Cutting a wheel with 7 spokes into fragments: lower bounds in the Hubbard model

The eight sites have one orbital each, and the 14 bonds are 1–2–…–8, 1–7, 1–8, 2–8, 3–8, 4–8, 5–8 and 6–8. The Hamiltonian is H = −t Σ hᵢⱼ + U Σ nᵢ↑nᵢ↓, where hᵢⱼ = Σσ (c†ᵢσ cⱼσ + h.c.) hops along a bond. Here t = 1 and U = 8, so energies are in units of t.

We bound E₀, the lowest energy of this finite lattice model with eight electrons, using interacting pieces of at most four sites.

Bounds are rounded outwards (lower ones down, upper ones up, after a tiny safety margin that can shift even round values), unless marked “about”. Gaps and percentages come from the printed numbers.

From above, the best determinant found, which breaks spin symmetry with |n↑ − n↓| up to 0.94, gives −2.445 and a Lanczos vector of spin 0 over 4900 determinants gives E₀ ≤ −3.190, with a hopping energy of −5.81. For a lower bound, put xᵢ = nᵢ − 1 and qᵢ = xᵢ²/2. Since Σxᵢ = 0, the on-site terms equal 8Σqᵢ, and any multiple μΣxᵢ can be subtracted. If H is cut into pieces, E₀ is at least the sum of their lowest eigenvalues, each taken over all electron numbers N and spins S (Anderson's bound).

Start with the triangles. Each term is shared equally among those of the seven pieces that contain it. Here μ = 3. Like pieces share a row.

piece | how many | N, S | energy ≥
−h₁₂ − (1/2)(h₁₈ + h₂₈) + 4(q₁ + q₂) + (8/7)q₈ − (3/2)(x₁ + x₂) − (3/7)x₈ | 7 | 3, 1/2 | −0.968

So E₀ ≥ −7×0.968 = −6.776.

The next table tunes the shares, then adds a free-electron piece that spans the whole graph (its minimum is −Σ|one-electron levels|), and then lets overlapping pieces trade terms Sᵢ·Sⱼ, xᵢxⱼ and longer hops that cancel in the sum. Each entry has its own tuned μ.

pieces | how many | sites in each | equal | tuned | free piece | trades | gap/hopping energy | seconds
bonds | 14 | 2 | −16.34 | −16.25 | −9.85 | −9.85 | 115% | 0.2
connected triples | 28 | 3 | −9.63 | −6.12 | −6.12 | −6.04 | 49% | 0.9
triangles | 7 | 3 | −6.78 | −6.78 | −6.61 | −6.61 | 59% | 0.2
connected sets of four | 42 | 4 | −8.02 | −4.28 | −4.28 | −4.11 | 16% | 2.1
fused triangles (joined in pairs where they share a bond) | 7 | 4 | −5.13 | −4.28 | −4.28 | −4.11 | 16% | 0.3

For the connected sets of four, the three steps remove 77%, 0% and 4% of the equal shares' gap. Without the free piece, the tuned bonds do worse than simply dropping U, which gives about −11.75.

Here is a whole certificate on the fused triangles, with the shares from the column “trades” rounded. Here μ = 0.45. Copies are images under the symmetries of H. A piece's slack is its mean in the symmetry-averaged trial state less its bound.

piece | copies | N, S | energy ≥ | slack
−0.5(h₁₂ + h₂₃) − 0.31(h₁₈ + h₃₈) − 0.38h₂₈ + 0.73(q₁ + q₃) + 6.54q₂ + (8/7)q₈ − 0.13(x₁ + x₃) − 0.19x₂ − 0.06x₈ − 0.67(x₁x₈ + x₃x₈) + 1.34x₂x₈ − 0.06(S₁·S₈ + S₃·S₈) + 0.12S₂·S₈ | 7 | 4, 0 | −0.596 | 0.140
−0.03x₈ | 1 | free | −0.031 | 0.030

So E₀ ≥ −7×0.596 − 0.031 = −4.203. The slacks of all copies add up to 1.010, which is this certificate's gap up to rounding, and 97% of that lies in the piece on {1, 2, 3, 8} and its images. The best entry in the table of all the cuts gives −4.11 ≤ E₀ ≤ −3.190.